Bosons with frustrated hopping on the Cairo pentagonal lattice at filling 1/2

Each site of the infinite Cairo pentagonal lattice holds any number of bosons, n = b†b. An A site (1/3 of all) has 4 AB bonds, and a B site has 2 AB bonds and 1 BB bond.
H = Σ_AB K_ij + Σ_BB K_ij + Σ u_i, with K_ij = b_i†b_j + h.c. and u = (3/2)n(n − 1).
Bound e, the lowest energy per site at mean density ⟨n⟩ = 1/2.

Bounds and percentage ranges are rounded outwards (lower ends down, upper ends up). Gaps and other percentages come from the printed numbers.

Anderson's bound writes H as a sum of overlapping cluster Hamiltonians h, each at least its lowest level. A chemical potential handles the density: replacing u by v = u + 2.2n shifts e by 1.1. Each h conserves N = Σ n, so small N can be diagonalized (levels at or near the minimum are rounded down, to certified floors). For the tail of large N, h is bounded by a sum of one-site floors, since ±K_ij ≤ n_i + n_j.
An AB bond, from A to B, has h = K₁₂ + ¼v₁ + (1/3)v₂. On |0, 2⟩, |1, 1⟩, |2, 0⟩ it is [37/15, √2, 0; √2, 77/60, √2; 0, √2, 1.85]. For N = 0…3 the lowest levels are 0, −0.3626, −0.341, 0.088. For whole n the floor is 0.375n² − 0.825n ≥ n − 2.15 on A and 0.5n² − (23/30)n ≥ n − 23/15 on B, so h ≥ N − 221/60, which is at least 0.3166 from N = 4 on.
A BB bond has h = K₁₂ + (1/3)(v₁ + v₂). On |0, 2⟩, |1, 1⟩, |2, 0⟩ it is [37/15, √2, 0; √2, 22/15, √2; 0, √2, 37/15]. For N = 0…2 the lowest levels are 0, −0.2667, −0.095. For whole n the floor is 0.5n² − (23/30)n ≥ 0.7n − 29/30 on each end, so h ≥ 0.7N − 29/15, which is at least 0.1666 from N = 3 on.
So e ≥ −1.1 + 4/3 × (−0.3626) + 1/3 × (−0.2667) ≥ −1.673.

For the star of bonds around an A site, let h be 0.95u + 2.1n at the centre, plus the mean of 1.42u + 2.66n + 3.52K over its 4 AB neighbours. For N = 0…6 the lowest levels are 0, −0.518, −0.7524, −0.7523, −0.528, −0.073, 0.621. For whole n the floor is 1.425n² − 2.845n ≥ 0.9n − 2.32 on the centre and 0.5325n² − 0.7475n ≥ 0.9n − 1.165 on each of 4 tips, so h ≥ 0.9N − 6.98, which is at least −0.68 from N = 7 on.
For the star of bonds around a B site, let h be 0.2u + 0.62n at the centre, plus the mean of 0.025u + 0.135n + 0.24K over its 2 AB neighbours, plus 0.09u + 0.42n + 0.5K for its BB neighbour. For N = 0…6 the lowest levels are 0, −0.079, −0.107, −0.1084, −0.087, −0.046, 0.014, and none is below 0.093 from there to N = 10. For whole n the floor is 0.3n² − 0.42n ≥ 0.096n − 0.216 on the centre, 0.01875n² − 0.07125n ≥ 0.096n − 0.369 on each of 2 tips and 0.135n² − 0.215n ≥ 0.096n − 0.176 on one tip, so h ≥ 0.096N − 1.13, which is at least −0.074 from N = 11 on.
The stars add up to H with u replaced by u + 2.37n, so e ≥ −1.185 + 1/3 × (−0.7524) + 2/3 × (−0.1084) ≥ −1.509.

Trial states bound e from above. The best Gutzwiller product of one-site states that was found has probabilities P(0), P(1), … ≈ 0.526, 0.410, 0.061, 0.003, <0.001, … with |⟨b⟩| = 0.71 on A, and 0.571, 0.381, 0.046, 0.002, <0.001, … with |⟨b⟩| = 0.67 on B; its phases are optimized over a 12-site cell. From its unrounded amplitudes, on-site energy 0.175 and hopping −1.201 give e ≤ −1.026. Products of clusters of 2 sites, holding 1/4 of the AB bonds and 1/2 of the BB bonds, give −1.032. Those of 4 sites, holding 3/8 of the AB bonds and 3/4 of the BB bonds, give −1.037.

In the table, a cluster's bonds first have equal weights within a class, each with its share of its ends. Then each u, n and bond gets its own weight. The chemical potential is optimized for every entry. Sectors up to the listed N (lower for a row's smaller clusters) are certified one by one. Gaps from the reweighted bounds to −1.037 are relative to T = 1.20, the size of the hopping energy in the cluster product.
clusters | sites | N ≤ | states in the largest sector | e ≥ (equal) | e ≥ (reweighted) | gap | seconds
bonds | 2, 2 | 24 | 25 | −1.672 | −1.667 | 53% | 0.8
pairs of adjacent bonds of one class + BB bonds | 3, 3, 2 | 7 | 36 | −1.577 | −1.549 | 43% | 0.4
stars | 5, 4 | 12 | 1820 | −1.515 | −1.508 | 39% | 7
pentagons | 5 | 10 | 1001 | −1.200 | −1.197 | 13% | 1

Once averaged over the lattice's symmetries, a state has the same ⟨n⟩, ⟨u⟩ and ⟨K⟩ throughout each class, and reweighting exploits that. The optimum of the equally weighted pentagons has these uncertified averages:
part | averages | its best share of the class's u or K
α: 2 A sites of degree 2 | ⟨n⟩ = 0.65, ⟨u⟩ = 0.20 | 1.00
β: 2 B sites of degree 2 | ⟨n⟩ = 0.37, ⟨u⟩ = 0.06 | 0.55
γ: 1 B site of degree 2 | ⟨n⟩ = 0.55, ⟨u⟩ = 0.16 | 0.45
2 AB bonds α–β | ⟨K⟩ = −0.85 | 0.50
2 AB bonds α–γ | ⟨K⟩ = −0.98 | 0.50
1 BB bond β–β | ⟨K⟩ = −0.33 | 1.00
After reweighting, ⟨u⟩ = 0.13 on A sites, ⟨u⟩ = 0.11 on B sites, ⟨K⟩ = −0.83 on AB bonds and ⟨K⟩ = −0.61 on BB bonds. Leaving the weights of n, of u or of the bonds unoptimized gives −1.198, −1.199 or −1.197. With all weights free, also making equivalent sites agree on every P(n) up to n = 4 adds nothing visible. At the reweighted optimum (−1.197) the 5-site cluster has N = 2 and 3 with weights 0.43 and 0.57. Thus −1.197 ≤ e ≤ −1.037, and the Gutzwiller bound is too high by 0.91% to 15% of T.

With the hopping scaled by s, using reweighted pentagons:
s | e ≥ | Gutzwiller e ≤ | its largest |⟨b⟩|
1/4 | −0.255 | −0.194 | 0.61
1/2 | −0.554 | −0.447 | 0.67
3/4 | −0.871 | −0.730 | 0.70
5/4 | −1.528 | −1.329 | 0.72
3/2 | −1.862 | −1.637 | 0.73
2 | −2.534 | −2.259 | 0.73
As e is concave in s, the true hopping energy at s = 1 is at least (−2.534 + 1.037)/1 = −1.497 and at most (−1.037 + 0.255)/0.75 < −1.042.